Certified correlations of the spin-½ Heisenberg sawtooth chain

Each cell n ∈ ℤ has spins aₙ and bₙ of length ½ (ħ = 1), and

H = Σₙ [aₙ·bₙ + bₙ·aₙ₊₁ + 0.75 aₙ·aₙ₊₁].

Bound the mean of O = aₙ·aₙ₊₂, averaged over n, in every ground state, and then other correlations.

Bounds are rounded outwards (lower ones down, upper ones up). Widths come from the printed bounds.

The spectrum of O runs from −0.75 to 0.25. A matrix-product state of bond dimension χ = 48 has energy at most U = −0.7663 per cell. A ground state of H is a trial state for H + tΣₙO, so if that operator's energy is at least L(t), then t⟨O⟩ ≥ L(t) − U.

For t = 0.25, that operator is the sum of the translates of

K = 0.515 a₁·b₁ + 0.485 a₂·b₂ + 0.485 b₁·a₂ + 0.515 b₂·a₃ + 0.375 a₁·a₂ + 0.375 a₂·a₃ + 0.25 a₁·a₃.

The sectors of K begin at −0.807 for total spin ½, −0.336 for 3/2 and 0.75 for 5/2. So ⟨O⟩ ≥ (−0.807 + 0.7663)/0.25 ≥ −0.163.

For t = −1, take

K = 0.55 a₁·b₁ + 0.45 a₂·b₂ + 0.45 b₁·a₂ + 0.55 b₂·a₃ + 0.375 a₁·a₂ + 0.375 a₂·a₃ − a₁·a₃.

The sectors of K begin at −0.9872 for total spin ½, −0.6 for 3/2 and 0.4375 for 5/2. So ⟨O⟩ ≤ (−0.988 + 0.7663)/(−1) ≤ 0.222.

Averaged over translations, any state's density matrix on the consecutive sites a₁, b₁, a₂, b₂, a₃, b₃, a₄, b₄, a₅, b₅ (written a₁…b₅) has equal marginals on its first and last eight spins. Minimizing the energy over all such matrices, at round values of t picked with hindsight from the optimization below, gives:

t | L(t) | ⟨O⟩
−1 | −0.914 | ≤ 0.148
−0.5 | −0.832 | ≤ 0.132
−0.2 | −0.7938 | ≤ 0.138
0.1 | −0.7681 | ≥ −0.018
0.2 | −0.7654 | ≥ 0.004
0.5 | −0.820 | ≥ −0.108

With t optimized for each side, and shown rounded, the interval closes as follows. Each row rests on separate certificates, which are not printed. Widths are fractions of the operator's spectral range.

best cluster tried of each length, by L(0) | L(0) | best t (lower, upper) | ⟨O⟩ | width | time
a₁…a₃ | −0.791 | 0.1278, −1.2 | −0.035 to 0.221 | 26% | 0.04 s
a₁…b₃ | −0.791 | 0.122, −1.2 | −0.030 to 0.221 | 25% | 0.05 s
a₁…a₄ | −0.781 | 0.184, −0.52 | 0.010 to 0.159 | 15% | 0.07 s
a₁…b₄ | −0.781 | 0.186, −0.52 | 0.011 to 0.159 | 15% | 0.1 s
a₁…a₅ | −0.7752 | 0.185, −0.37 | 0.016 to 0.129 | 11% | 0.2 s
a₁…b₅ | −0.7752 | 0.185, −0.37 | 0.016 to 0.129 | 11% | 0.7 s

Without any U, a₁…b₅ allows −0.501 to 0.25; with U = −0.354 (χ = 1), −0.466 to 0.25; with U = −0.753 (χ = 2), −0.056 to 0.156.

The same method bounds other means. The last two columns, from the density matrix that gives L(0) and from the trial state, are uncertified.

operator | spectral range | proved on a₁…b₅ | width | at L(0) | trial state
aₙ·bₙ | 1 | −0.711 to −0.120 | 59% | −0.439 | −0.234
bₙ·aₙ₊₁ | 1 | −0.711 to −0.120 | 59% | −0.439 | −0.620
aₙ·aₙ₊₁ | 1 | 0.066 to 0.181 | 12% | 0.136 | 0.117
bₙ·bₙ₊₁ | 1 | 0.066 to 0.181 | 12% | 0.136 | 0.118
aₙ·bₙ₊₁ | 1 | −0.183 to −0.013 | 17% | −0.108 | −0.052
bₙ·aₙ₊₂ | 1 | −0.183 to −0.013 | 17% | −0.108 | −0.109
aₙ·aₙ₊₂ | 1 | 0.016 to 0.129 | 11% | 0.078 | 0.050
bₙ·bₙ₊₂ | 1 | 0.016 to 0.129 | 11% | 0.078 | 0.048
aₙ·bₙ₊₂ | 1 | −0.155 to 0.005 | 16% | −0.085 | −0.027

These averages over n have consequences. The term 0.75 aₙ·aₙ₊₁ has a positive mean energy, at least 0.049. The sign of ⟨aₙ·bₙ₊₂⟩ stays open.